How a Zeeman field on C3 polarizes the rest of the pentadienyl anion

The pentadienyl anion, C₅H₇⁻, is the planar all-trans zigzag CH₂–CH–CH–CH–CH₂, numbered 1 to 5 in that order. Its chain bonds lie in the yz plane at ±30° to +y, with the even atoms towards +z, and all its angles are 120°. Its bonds, and their symmetric copies, are C1–C2 = 1.39, C2–C3 = 1.43 and C–H = 1.09 Å. Ĥ is the Coulomb Hamiltonian of 6 π electrons (32 more are frozen) in 5 orbitals: π₁² π₂² π₃² of Hartree–Fock (RHF) in cc-pVDZ, and the 2 virtual π combinations closest to the STO-3G space. Its rounded integrals define a finite-basis problem, not the continuum one. Energies are in Eh, with totals counted from E(RHF) = −193.325 Eh. The Fock levels are π₁ −0.247 (31% on C3), π₂ −0.162 (29% each on C1 and C5), π₃ −0.009 (39% on C3), π₄ 0.455 (29% each on C2 and C4) and π₅ 0.594 (30% on C3). Percentages are uncertified weights of orbitals on atoms and, below, of vectors in excitations i → a of the RHF determinant (only the largest are listed).

ψ is the lowest of 28 ¹A₁ states (in C₂v), with energy E₀. Let O_b be the π spin S_z on atom b, in Löwdin-orthogonalized projections of the valence STO-3G functions. Adding −εO_a to Ĥ, where a is C3, changes ⟨O_b⟩ by εR_b to first order. Bound R_b, first when b is C1. Bounds are rounded outwards. Widths are taken from the printed bounds; other table entries, intermediate steps and diagnostics use unrounded values.

As an exception, the self-response's ratio to the uncoupled one comes from the printed numbers. Its range is rounded outwards.

R_b = 2⟨f|K⁻¹|g⟩, where K = Ĥ − E₀, and f and g are O_aψ and O_bψ, both triplets. An untimed diagonalization, then verified, supplies ψ and the gap in K ⪰ Δ for each symmetry in which f has a part:
symmetry | states | lowest state | Δ | f consists of | ‖f‖ | ‖g‖ | ⟨f, g⟩
³A₁ | 21 | 55% π₂ → π₄ | 0.247 | 55% π₃ → π₅ and 42% π₁ → π₅ | 0.3499 | 0.2452 | −0.0138

For any x and y, with residuals r = f − Kx and s = g − Ky, J = ⟨f, y⟩ + ⟨x, s⟩ is off by ⟨r|K⁻¹|s⟩. As ‖2K⁻¹ − 1/Δ‖ ≤ 1/Δ, R_b lies in 2J + (⟨r, s⟩ ± ‖r‖‖s‖)/Δ (Barnsley–Robinson). With x = y = 0 this is (−0.01379 ± 0.3499×0.2452)/0.247 ≈ [−0.41, 0.30]. Taking x = f/ω, with f's mean excitation energy ω = 0.347, and y likewise, gives −0.1510 + (0.0009477 ± 0.09590×0.04424)/0.247 ≈ [−0.165, −0.130]. Later rows make J stationary in larger spaces: the span of O_cψ over all atoms c, or excitations of the determinant. Widths are relative to the uncertified R_b = −0.149.
x and y | dimension | ms | 2J | centre shift | ± | R_b | relative width | R_a
x = y = 0 | 0 | 0.5 | 0 | −0.056 | 0.347 | [−0.41, 0.30] | 477% | [0.00, 1.00]
x ∝ f, y ∝ g | 1 | 0.5 | −0.151 | 0.0038 | 0.0172 | [−0.165, −0.130] | 23% | [0.705, 0.780]
span of all O_cψ | 2 | 0.7 | −0.1507 | 0.0005 | 0.0131 | [−0.164, −0.137] | 18% | [0.716, 0.777]
singles | 3 | 0.5 | −0.128 | −0.032 | 0.122 | [−0.29, −0.03] | 174% | [0.66, 0.97]
up to doubles | 11 | 0.6 | −0.138 | −0.02 | 0.105 | [−0.27, −0.05] | 148% | [0.67, 0.96]
up to triples | 20 | 0.6 | −0.149025 | −0.0000109 | 0.0000109 | [−0.149047, −0.149025] | 0.015% | [0.74319, 0.74337]

2J is no bound off the diagonal: it is too high in the row 'singles' and too low in 'x ∝ f, y ∝ g'. The 2 vectors made from the correlated ψ give an interval 8.1 times narrower than the 11 excitations of the determinant.

For all atoms, beside the uncertified sum over uncoupled RHF orbitals:
b | bonds from C3 | ⟨f, g⟩ | uncoupled | x ∝ f, y ∝ g | span of all O_cψ | up to triples | first of all the trial spaces to fix the sign
C3 | 0 | 0.1225 | 0.307 | [0.705, 0.780] | [0.716, 0.777] | [0.74319, 0.74337] | x ∝ f, y ∝ g
C2, C4 | 1 | −0.0474 | −0.096 | [−0.263, −0.201] | [−0.244, −0.202] | [−0.222635, −0.222571] | x ∝ f, y ∝ g
C1, C5 | 2 | −0.0138 | −0.058 | [−0.165, −0.130] | [−0.164, −0.137] | [−0.149047, −0.149025] | x ∝ f, y ∝ g

Alternation of the sign with the number of bonds provably fails at C1. By the best bounds on R_a, the self-response is 2.42 to 2.43 times the uncoupled one.